The best order of 6 unequal inverse-square repellers in a linear harmonic trap

6 classical particles move on the x axis: 2 of kind A (charge q = 1, trap energy 0.5x²), 3 of kind B (charge q = 2, trap energy 0.5x²) and 1 of kind C (charge q = 3, trap energy x²). A pair at distance r adds qq′/r². Find the order in the ground state, and enclose its energy E₀.

Bounds, including the cost of other orders, are rounded outwards (lower ones down, upper ones up), and the closest rival's energy down and its slack up. Percentages come from the printed bounds.

Clusters first. Write each trap energy as kx²/2. The k total 7, so Lagrange's identity bounds the trap energy below by Σ_pairs kk′r²/14, and each pair can be minimized alone.
pair | number | energy | best r | minimum
AA | 1 | (1/14)r² + 1/r² | 1.934 | 0.5345
AB | 6 | (1/14)r² + 2/r² | 2.3 | 0.7559
AC | 2 | (1/7)r² + 3/r² | 2.141 | 1.3093
BB | 3 | (1/14)r² + 4/r² | 2.736 | 1.0690
BC | 3 | (1/7)r² + 6/r² | 2.546 | 1.8516
So E₀ ≥ 16.45. The sum of a triple's three such pair energies has the minimum (certified as below) AAB 2.414 (×3), AAC 3.780 (×1), BAB 2.928 (×6), BAC 4.516 (×6), BBB 3.928 (×1), BCB 5.451 (×3). Each pair lies in 4 triples, and dividing the total by 4 gives E₀ ≥ 18.99. The 15 clusters of 4, divided by 6, give 21.39. The 6 clusters of 5, divided by 4, give 23.66.

In a fixed order each pair energy is convex in x′ − x, so it lies above its tangent at trial positions, a constant force 2qq′/r³. The particles then decouple. With G the net force on one from the others, minimizing kx²/2 − Gx gives E ≥ E_trial − Σ (kx − G)²/(2k) for that whole order. Take BACABB at −2.96, −1.7, −0.49, 0.67, 1.75, 3.2. For each later particle, a row gives the distance, the pair energy and the force on that particle.
B₁ | 1.26, 1.25976, 2 | 2.47, 0.98346, 0.796 | 3.63, 0.15178, 0.084 | 4.71, 0.18031, 0.077 | 6.16, 0.10541, 0.034
A₂ | 1.21, 2.04904, 3.387 | 2.37, 0.17803, 0.15 | 3.45, 0.16803, 0.097 | 4.9, 0.0833, 0.034
C₃ | 1.16, 2.22949, 3.844 | 2.24, 1.19579, 1.068 | 3.69, 0.44065, 0.239
A₄ | 1.08, 1.71468, 3.175 | 2.53, 0.31246, 0.247
B₅ | 1.45, 1.9025, 2.624
particle | G | kx | slack
B₁ | −2.991 | −2.96 | 0.00048
A₂ | −1.668 | −1.7 | 0.00051
C₃ | −0.968 | −0.98 | 3.6×10⁻⁵
A₄ | 0.656 | 0.67 | 9.8×10⁻⁵
B₅ | 1.793 | 1.75 | 0.00092
B₆ | 3.178 | 3.2 | 0.00024
The rows' pair energies sum to 2.68072 + 2.4784 + 3.86593 + 2.02714 + 1.9025, and the trap adds 12.94160. The minimum for BACABB is therefore in [25.8940, 25.8963].

trial for BACABB | lower | upper | gap/E₀
equal spacing 1.2 from −2.9, matched to the equilibrium | 18.4 | 26.3 | 31%
equilibrium rounded to 0.1 | 25.56 | 25.93 | 1.4%
equilibrium rounded to 0.01 | 25.8940 | 25.8963 | 0.0089%
equilibrium rounded to 0.001 | 25.896051 | 25.896128 | 0.00030%
Measured from the final upper bound, the cluster bounds leave 36%, 27%, 17% and 8.6%.

The closest rival, BBAACB, taken at −3.2, −1.76, −0.7, 0.13, 1.29, 2.96, has the unbalanced forces −0.01, −0.011, −0.026, 0.048, 0.004, −0.015, so it can't go below its energy less its slack, 25.9530 − 0.0018 = 25.9512. Certifying all 30 orders (up to reflection) at their equilibria, in interval arithmetic, took 0.04 s. The table has the lowest 14 and the highest two.
rank | order | spacings | E, at least
1 | BACABB | 1.27, 1.21, 1.16, 1.08, 1.45 | 25.896124
2 | BBAACB | 1.44, 1.06, 0.83, 1.16, 1.67 | 25.9529
3 | BAACBB | 1.24, 0.88, 1.15, 1.45, 1.46 | 26.023
4 | BABACB | 1.23, 1.04, 1.02, 1.16, 1.66 | 26.533
5 | BABCAB | 1.23, 1.05, 1.37, 1.21, 1.26 | 26.580
6 | BAABCB | 1.23, 0.86, 0.99, 1.37, 1.66 | 26.844
7 | ABCABB | 1.16, 1.44, 1.15, 1.08, 1.44 | 27.31
8 | ABACBB | 1.15, 1.08, 1.15, 1.45, 1.45 | 27.33
9 | BBAABC | 1.43, 1.05, 0.82, 1.00, 1.43 | 27.81
10 | BBBAAC | 1.42, 1.25, 0.99, 0.82, 1.22 | 27.91
11 | ABBACB | 1.13, 1.25, 1.01, 1.16, 1.66 | 27.95
12 | BBABAC | 1.43, 1.05, 0.99, 1.00, 1.22 | 27.97
13 | ACABBB | 1.33, 1.16, 1.01, 1.26, 1.42 | 27.99
14 | ABBCAB | 1.13, 1.26, 1.37, 1.20, 1.26 | 28.01
29 | ABBBCA | 1.12, 1.24, 1.20, 1.35, 1.32 | 30.33
30 | AABBBC | 0.95, 1.00, 1.18, 1.19, 1.41 | 30.93
The first equilibrium's energy is at most 25.896125. So 25.896124 ≤ E₀ ≤ 25.896125, and the ground state is BACABB. Any inequivalent order costs at least 0.056 more, about 0.22% of E₀.